A renormalized lower bound for a spin-½ chain with XXZ, ZXX and YY terms

Each site n ∈ ℤ has a spin ½, with Pauli matrices Xₙ, Yₙ, Zₙ, and

H = Σₙ [XₙXₙ₊₁Zₙ₊₂ + ZₙXₙ₊₁Xₙ₊₂ + 0.75 YₙYₙ₊₁].

Bound the ground-state energy per site, e, by consistent marginals that a matrix-product tensor compresses.

Bounds are rounded outwards (lower ones down, upper ones up). Gaps come from the printed numbers.

Turning every second spin by π about z makes the summand −XₙXₙ₊₁Zₙ₊₂ − ZₙXₙ₊₁Xₙ₊₂ − 0.75 YₙYₙ₊₁, and all below is in that frame. Take the matrix-product state with A(↑) = [[8, 3], [−3, 2]] and A(↓) = [[−5, 5], [−5, −1]]. On the entries 11, 12, 22 of a symmetric M, its transfer map M → ΣAMAᵀ is [[89, −2, 34], [1, −13, 1], [34, −2, 5]], with leading eigenvalue 101.01. Contracting with the left and right fixed points [[0.739, −0.009], [−0.009, 0.261]] and [[0.739, 0.009], [0.009, 0.261]] (shown rounded) gives ⟨XₙXₙ₊₁Zₙ₊₂⟩ = 0.4130, ⟨ZₙXₙ₊₁Xₙ₊₂⟩ = 0.4130 and ⟨YₙYₙ₊₁⟩ = 0.6185, so e ≤ −1.289. Bond dimension χ = 48 gives e ≤ −1.464. The best product state found has −0.770, which puts the correlation energy at about 0.694. Gaps to −1.464, in brackets below, are fractions of that.

Minimizing the energy over density matrices of a window whose left and right marginals agree gives e ≥ −2.75001 on 3 sites (185%), −1.682 on 4 (31%), −1.682 on 5 (31%), −1.682 on 6 (31%), −1.552 on 7 (13%) and −1.552 on 8 (13%), the last in 17 s.

Beyond six sites, keep only ω = (1⊗W⊗1)ρ(1⊗W⊗1)ᵀ, of side 4χ², where W sends the inner spins to the product of their matrices: ↑↑ → [[55, 30], [−30, −5]], ↑↓ → [[−55, 37], [5, −17]], ↓↑ → [[−55, −5], [−37, −17]], ↓↓ → [[0, −30], [30, −24]], and so on. If R and L multiply in one more spin's matrix on the right and on the left, the next length's ω′ ⪰ 0 has tr_right ω′ = (1⊗R)ω(1⊗R)ᵀ and tr_left ω′ = (L⊗1)ω(L⊗1)ᵀ. The state is also averaged over the rotation by π about z, which the six-site ρ must respect. The true state meets all these conditions whatever the tensor, so each entry below is a lower bound on e. A column ends when it stalls, closes the gap or grows costly.

sites | side of ρ | the tensor above | a χ = 3 tensor with energy −1.352 | a χ = 4 tensor with energy −1.410
8 | 256 | −1.553 (13%), 0.1 s | −1.553 (13%), 0.5 s | −1.552 (13%), 5 s
12 | 4096 | −1.548 (12%), 0.2 s | −1.535 (10%), 2 s | −1.518 (7.8%), 16 s
16 | 65536 | −1.546 (12%), 0.3 s | −1.531 (9.7%), 2 s | −1.504 (5.8%), 21 s
24 | 2²⁴ | −1.546 (12%), 0.7 s | −1.530 (9.5%), 6 s | −1.502 (5.5%), 58 s

Compression leaves a gap of 0.038 at best in this table, 2.3 times smaller than the 0.088 of eight full sites. A random χ = 2 tensor gives −1.567 (15%) on 12 sites. Altogether −1.502 ≤ e ≤ −1.464. The lower bound comes from the table's entry for 24 sites and χ = 4, and the upper from the state with χ = 48, by separate certificates that are not printed.

uncertified mean, in the turned frame | optimum on 24 sites, χ = 4 | a trial state of large χ
XₙXₙ₊₁Zₙ₊₂ | 0.4934 | 0.4756
ZₙXₙ₊₁Xₙ₊₂ | 0.4934 | 0.4756
YₙYₙ₊₁ | 0.6864 | 0.6835